Bottom of the lowest band, from local energies, in an orthorhombic lattice with space group Pnc2

A particle in the infinite continuum has H = −∇² + V, where

V = −2 C₁ + 1.5 C₂ − C₃ + 2 C₄
C₁ = cos x
C₂ = sin x sin y
C₃ = cos y cos z
C₄ = cos x cos y sin z

The coordinates are the phases bᵢ·r of the cell's reciprocal basis, so ∇² = ∂x² + 1.5∂y² + 2∂z², with energies in units of ħ²b₁²/2m. Reciprocal vectors G = (h, j, l) have integer entries, and |G|² = h² + 1.5j² + 2l². Bound the least energy E₀, which is measured from V's mean.

Bounds are rounded outwards (lower ones down, upper ones up). Percentages come from the printed numbers.

Term by term V ≥ −(2×1 + 1.5×1 + 1×1 + 2×1) = −6.5, and subdividing the cell proves V ≥ v = −4.24. To improve on E₀ ≥ −4.24, write H = (∇ + ∇S)†·(∇ + ∇S) + ε, with S real and periodic. Here ε = V + ∇²S − |∇S|² is the local energy of exp(−S). The first term is nonnegative and annihilates exp(−S), so min ε ≤ E₀ ≤ max ε (Barta).

Build S from C₁, C₂, C₃ and C₄. Each symmetrized wave C below has −∇²C = tC, so its coefficient in ∇Cᵢ·∇Cⱼ is that in CᵢCⱼ times (tᵢ + tⱼ − t)/2.

wave | t | size at most
C₁ | 1 | 1
C₂ | 2.5 | 1
C₃ | 3.5 | 1
C₄ | 4.5 | 1
C₅ = cos y sin z | 3.5 | 1
C₆ = cos 2x | 4 | 1
C₇ = cos x cos y cos z | 4.5 | 1
C₈ = sin 2x sin y | 5.5 | 1
C₉ = cos 2y | 6 | 1
C₁₀ = cos 2x cos y sin z | 7.5 | 1
C₁₁ = cos 2z | 8 | 1
C₁₂ = sin x sin 2y cos z | 9 | 1
C₁₃ = cos x sin 2z | 9 | 1
C₁₄ = cos 2x cos 2y | 10 | 1
C₁₅ = sin 2x sin 2y sin z | 12 | 1
C₁₆ = cos 2x cos 2z | 12 | 1
C₁₇ = cos 2y cos 2z | 14 | 1
C₁₈ = cos x cos 2y sin 2z | 15 | 1
C₁₉ = cos 2x cos 2y cos 2z | 18 | 1

C₁² = 1/2 + (1/2) C₆, so |∇C₁|² = 1/2 − (1/2) C₆
C₁C₂ = (1/2) C₈, so ∇C₁·∇C₂ = −(1/2) C₈
C₁C₃ = C₇, so ∇C₁·∇C₃ = 0
C₁C₄ = (1/2) C₅ + (1/2) C₁₀, so ∇C₁·∇C₄ = (1/2) C₅ − (1/2) C₁₀
C₂² = 1/4 − (1/4) C₆ − (1/4) C₉ + (1/4) C₁₄, so |∇C₂|² = 5/8 − (1/8) C₆ + (1/8) C₉ − (5/8) C₁₄
C₂C₃ = (1/2) C₁₂, so ∇C₂·∇C₃ = −(3/4) C₁₂
C₂C₄ = (1/4) C₁₅, so ∇C₂·∇C₄ = −(5/8) C₁₅
C₃² = 1/4 + (1/4) C₉ + (1/4) C₁₁ + (1/4) C₁₇, so |∇C₃|² = 7/8 + (1/8) C₉ − (1/8) C₁₁ − (7/8) C₁₇
C₃C₄ = (1/4) C₁₃ + (1/4) C₁₈, so ∇C₃·∇C₄ = −(1/8) C₁₃ − (7/8) C₁₈
C₄² = 1/8 + (1/8) C₆ + (1/8) C₉ − (1/8) C₁₁ + (1/8) C₁₄ − (1/8) C₁₆ − (1/8) C₁₇ − (1/8) C₁₉, so |∇C₄|² = 9/16 + (5/16) C₆ + (3/16) C₉ − (1/16) C₁₁ − (1/16) C₁₄ + (3/16) C₁₆ + (5/16) C₁₇ + (9/16) C₁₉

For S = s₁C₁ + s₂C₂ + s₃C₃ + s₄C₄, ε has mean −0.5 s₁² − 0.625 s₂² − 0.875 s₃² − 0.5625 s₄², and its terms include C₁ times −2 − s₁, C₂ times 1.5 − 2.5 s₂, C₃ times −1 − 3.5 s₃ and C₄ times 2 − 4.5 s₄.

The coefficients −2, 0.6, −2/7 and 4/9 would make ∇²S cancel V. Tuned for a term-by-term estimate, S = 0.6 C₂ − 0.28 C₃ + 0.44 C₄ gives
ε = −0.4025 − 2 C₁ − 0.02 C₃ + 0.02 C₄ − 0.0155 C₆ − 0.0911 C₉ + 0.0219 C₁₁ − 0.252 C₁₂ − 0.0308 C₁₃ + 0.2371 C₁₄ + 0.33 C₁₅ − 0.0363 C₁₆ + 0.0081 C₁₇ − 0.2156 C₁₈ − 0.1089 C₁₉.
The waves add up to at most 3.388 in size, so E₀ ≥ −3.80.

Tuned for the true minimum, S = −0.65 C₁ + 0.3 C₂ − 0.24 C₃ + 0.4 C₄ gives
ε = −0.4079 − 1.35 C₁ + 0.75 C₂ − 0.16 C₃ + 0.2 C₄ + 0.26 C₅ + 0.1725 C₆ − 0.195 C₈ − 0.04845 C₉ − 0.26 C₁₀ + 0.0172 C₁₁ − 0.108 C₁₂ − 0.024 C₁₃ + 0.06625 C₁₄ + 0.15 C₁₅ − 0.03 C₁₆ + 0.0004 C₁₇ − 0.168 C₁₈ − 0.09 C₁₉.
At (0, 0, 0), ε ≈ −1.83, and subdivision proves −1.86 ≤ ε ≤ 1.7 everywhere.

Since min ε is concave in S, it can be maximized numerically, and then proved by subdivision. The listed waves join S in order of their terms' sizes in the last ε above. The shortfall is measured from the upper end of −1.4088 ≤ E₀ ≤ −1.4087, which Ritz's method and a Schur complement give in 486 fully symmetric functions (the ground state is positive, so it has that symmetry).

waves in S | rounded coefficients of C₁, C₂, C₃, C₄ | E₀ ≥ | relative shortfall | time
C₁, C₂, C₃ and C₄ | −0.65, 0.30, −0.24, 0.40 | −1.855 | 32% | 0.1 s
+ C₅, C₁₀ | −0.86, 0.33, −0.23, 0.41 | −1.689 | 20% | 0.3 s
+ C₆, C₈, C₁₈ | −1.1, 0.40, −0.26, 0.30 | −1.589 | 13% | 0.9 s
+ C₉, C₁₂, C₁₄, C₁₅, C₁₉ | −1.0, 0.42, −0.26, 0.35 | −1.524 | 8.2% | 4.3 s
+ C₇, C₁₁, C₁₃, C₁₆, C₁₇ | −1.0, 0.42, −0.25, 0.35 | −1.494 | 6.1% | 0.5 s
+ 19 more from the previous row's ε | −1.1, 0.44, −0.25, 0.37 | −1.455 | 3.3% | 1.4 s

Add one wave to C₁, C₂, C₃ and C₄ and optimize again, for six of the 15 others. C₅ with a rounded coefficient of 0.15 gives E₀ ≥ −1.703 (removing 34% of the shortfall), C₆ with 0.050 gives −1.820 (7.8%), C₁₀ with −0.055 gives −1.699 (35%) and C₁₈ with −0.013 gives −1.800 (12%). C₈ and C₁₅ each remove little or nothing.

Second-order perturbation theory gives −2²×(1/2)/1 − 1.5²×(1/4)/2.5 − 1²×(1/4)/3.5 − 2²×(1/8)/4.5 ≈ −2.408, which is provably too low, by about 71% of |E₀|.